Choosing moments to bound the energy of a nine-site piece of the triangular lattice in the Hubbard model

The sites, with one orbital each, lie on a triangular grid:

 1   2       3   4
   5   6   7   8
         9

The 13 nearest-neighbour bonds are 1–2, 3–4, 5–6–7–8, 1–5, 2–5, 2–6, 3–7, 3–8, 4–8, 6–9 and 7–9. The Hamiltonian is H = −t Σ hᵢⱼ + U Σ nᵢ↑nᵢ↓, where hᵢⱼ = Σσ (c†ᵢσ cⱼσ + h.c.) hops along a bond. Here t = 1 and U = 3, so energies are in units of t.

E₀ is the lowest energy of this finite lattice model with seven electrons. Which of 10 families of constraints raise a lower bound on it most cheaply?

Bounds are rounded outwards (lower ones down, upper ones up), and in the table of candidates, shares between 1.5% and 2% are rounded down. Unless stated otherwise, gaps and percentages come from the printed numbers.

The one-electron levels are −3.066, −2.414, −1.222, 0.414, 0.652, 1 (twice), 1.636 and 2, so seven free electrons leave an open shell, with one in the orbital at 0.414, at a total of −12.99. With the interaction, the best determinant found gives E₀ ≤ −9.216, and a Lanczos vector of spin 1/2 over 10,584 determinants gives E₀ ≤ −9.979. Their difference, 0.763, serves as the correlation energy.

A ground state chosen with total Sᶻ = ½ makes the matrix ⟨A†B⟩ positive semidefinite for A, B in any list of operators, and has ⟨A†(Σnᵢ − 7)⟩ = ⟨A†(Sᶻ − ½)⟩ = 0, so the least ⟨H⟩ under these conditions is a lower bound. The first list has 1, cᵢσ, nᵢ, nᵢ↑nᵢ↓, cᵢ↑cᵢ↓, the spins Sᵢ and their adjoints. Averaging over the eight permutations of the sites that preserve H leaves 169 unknown moments, and the bound is −12.992, which up to rounding is no better than dropping the interaction. No state has the optimal moments found. They make site 6 empty, single and double with probabilities p₀ = 0.103, p₁ = 0.897 and p₂ = 0.000, for which Cauchy–Schwarz limits √(⟨h₂₆⟩² + ⟨h₅₆⟩² + ⟨h₆₇⟩² + ⟨h₆₉⟩²) to √(8p₁)(√p₀ + √p₂) = 0.86, yet they have √(0.760² + 0.760² + 0.710² + 1.238²) = 1.79.

At site 2 the equations of motion are
  [c₂↑, H] = −c₁↑ − c₅↑ − c₆↑ + 3n₂↓c₂↑,
  [n₂↓c₂↑, H] = 3n₂↓c₂↑ − (n₂↓c₁↑ − S⁻₂c₁↓ + c†₁↓c₂↑c₂↓) − (n₂↓c₅↑ − S⁻₂c₅↓ + c†₅↓c₂↑c₂↓) − (n₂↓c₆↑ − S⁻₂c₆↓ + c†₆↓c₂↑c₂↓).
They suggest some of these 10 candidates, each taken together with adjoints, spin-rotated images and i ↔ j:
- Hubbard operators: nᵢ↓cᵢ↑ on the 9 sites
- singlet pairs: cᵢ↑cⱼ↓ − cᵢ↓cⱼ↑ on the 13 bonds
- triplet pairs: cᵢ↑cⱼ↑ on the 13 bonds
- spin-dressed electrons: Sᶻᵢcⱼ↑ + S⁻ᵢcⱼ↓ on the 13 bonds
- pair-dressed holes: c†ⱼ↓cᵢ↑cᵢ↓ on the 13 bonds
- spin-dressed Hubbard operators: Sᶻᵢ(nⱼ↓ − ½)cⱼ↑ + S⁻ᵢ(nⱼ↑ − ½)cⱼ↓ on the 13 bonds
- distant spin dressings: Sᶻᵢcₖ↑ + S⁻ᵢcₖ↓ on the 10 pairs i, k two bonds apart
- distant hops: c†ᵢσ cₖσ′ on the 10 pairs i, k two bonds apart
- three-site density matrices: ρ ⪰ 0 on the 17 connected triples
- stationarity conditions: ⟨[H, A†B]⟩ = 0, true of any eigenstate, for A and B of the form cᵢ↑ or nᵢ↓cᵢ↑

Each round tries every candidate left. The table gives the share of the remaining gap that it closes, and in brackets the moments that it adds. Of those that close at least 2% and a third of the round's largest share, the best per added moment is kept. A row ends when its family is kept. We stop after six rounds. Figures for sets whose bounds aren't printed use unrounded values.

candidate | round 1 | round 2 | round 3 | round 4 | round 5 | round 6
Hubbard operators | 83% (70)
singlet pairs | 35% (57) | 0% (49) | 0% (49) | 0% (49) | 0% (49) | 1.7% (28)
triplet pairs | 0% (78) | 0% (70) | 0% (70) | 0% (70) | 0% (70) | 0% (34)
spin-dressed electrons | 0% (264) | 67% (319)
pair-dressed holes | 50% (227) | 19% (301) | 23% (458) | 13% (627) | 16% (755) | 24% (611)
spin-dressed Hubbard operators | 0% (288) | 16% (319) | 36% (449)
distant spin dressings | 0% (177) | 39% (227) | 33% (414) | 39% (557)
distant hops | 0% (256) | 0% (244) | 2% (211) | 1.6% (211) | 0.1% (173) | 0% (164)
three-site density matrices | 65% (827) | 42% (783) | 28% (642) | 30% (525) | 31% (483)
stationarity conditions | 0% (80) | 3% (62) | 1% (62) | 1% (62) | 1% (62) | 6% (38)

round | added | moments | largest block | seconds for the kept set | E₀ ≥ | gap/correlation energy
1 | Hubbard operators | 239 | 11 | 0.1 | −10.491 | 67%
2 | spin-dressed electrons | 558 | 16 | 0.5 | −10.147 | 22%
3 | spin-dressed Hubbard operators | 1007 | 24 | 1.3 | −10.086 | 14%
4 | distant spin dressings | 1564 | 30 | 3.5 | −10.044 | 8.5%
5 | three-site density matrices | 2047 | 30 | 6.1 | −10.024 | 5.9%
6 | pair-dressed holes | 2658 | 38 | 12 | −10.013 | 4.5%

The spin-dressed electrons work together with the Hubbard operators: they raise the bound by under 0.001 in round 1, but by 0.344 in round 2. Once the Hubbard operators are in, the gain from three-site density matrices falls from 1.968 to 0.214. Leaving one family out of the final set multiplies its gap by 5.9 (Hubbard operators), 2.6 (spin-dressed electrons), 1.40 (spin-dressed Hubbard operators), 1.77 (distant spin dressings), 1.63 (three-site density matrices) and 1.32 (pair-dressed holes).

Here are some uncertified moments of the optima found, beside the symmetry-averaged trial state's. Spin correlations are left out where the energy needn't fix them yet.

moment | round 1 | round 2 | round 6 | trial state
⟨n₁⟩ | 0.839 | 0.866 | 0.859 | 0.859
⟨n₂⟩ | 0.712 | 0.691 | 0.697 | 0.698
⟨n₆⟩ | 0.810 | 0.838 | 0.837 | 0.837
⟨n₉⟩ | 0.856 | 0.830 | 0.821 | 0.817
⟨n₁↑n₁↓⟩ | 0.049 | 0.068 | 0.074 | 0.075
⟨n₂↑n₂↓⟩ | 0.058 | 0.062 | 0.066 | 0.067
⟨n₆↑n₆↓⟩ | 0.072 | 0.100 | 0.108 | 0.110
⟨n₉↑n₉↓⟩ | 0.055 | 0.071 | 0.077 | 0.080
⟨h₁₂⟩ | 0.961 | 0.905 | 0.893 | 0.894
⟨h₂₅⟩ | 1.185 | 1.285 | 1.299 | 1.304
⟨h₂₆⟩ | 0.755 | 0.756 | 0.752 | 0.745
⟨h₆₇⟩ | 0.775 | 0.690 | 0.690 | 0.685
⟨h₆₉⟩ | 1.034 | 1.104 | 1.127 | 1.137
⟨S₁·S₂⟩ | – | −0.134 | −0.119 | −0.118
⟨S₂·S₅⟩ | – | −0.238 | −0.244 | −0.246
⟨S₂·S₆⟩ | – | −0.090 | −0.076 | −0.073
⟨S₆·S₇⟩ | – | −0.038 | −0.033 | −0.033

The mean occupations per one-electron orbital, each rounded on its own, are:

level | round 1 | round 2 | round 6 | trial state
−3.066 | 1.966 | 1.939 | 1.941 | 1.940
−2.414 | 1.946 | 1.924 | 1.924 | 1.924
−1.222 | 1.762 | 1.835 | 1.845 | 1.849
0.414 | 0.684 | 0.951 | 0.976 | 0.988
0.652 | 0.383 | 0.201 | 0.139 | 0.127
1.000 | 0.119 | 0.049 | 0.048 | 0.046
1.636 | 0.019 | 0.029 | 0.045 | 0.045
2.000 | 0.001 | 0.025 | 0.034 | 0.035

With the multipliers checked in interval arithmetic, the families kept give −10.013 ≤ E₀ ≤ −9.979. For other values of U, here is the bracket with the first list and Hubbard operators, and the share of it that one more family closes.

U | −8 | −2 | 1 | 2 | 4 | 8 | 16
E₀ ≤ | −29.889 | −16.114 | −11.776 | −10.780 | −9.337 | −7.783 | −6.586
E₀ ≥ | −31.518 | −16.518 | −11.876 | −11.088 | −10.014 | −8.770 | −7.663
singlet pairs | 0% | 0% | 0% | 0% | 0.4% | 3% | 2%
triplet pairs | 0% | 0% | 0% | 0% | 0% | 0% | 0%
spin-dressed electrons | 16% | 28% | 63% | 66% | 67% | 64% | 62%
pair-dressed holes | 33% | 40% | 34% | 26% | 15% | 10% | 7%
spin-dressed Hubbard operators | 8% | 12% | 12% | 12% | 20% | 29% | 37%
distant spin dressings | 10% | 24% | 40% | 39% | 40% | 47% | 52%
distant hops | 0% | 0% | 0% | 0% | 0% | 0% | 0%
three-site density matrices | 60% | 48% | 29% | 38% | 44% | 49% | 51%
stationarity conditions | 1% | 1% | 3% | 3% | 3% | 4% | 4%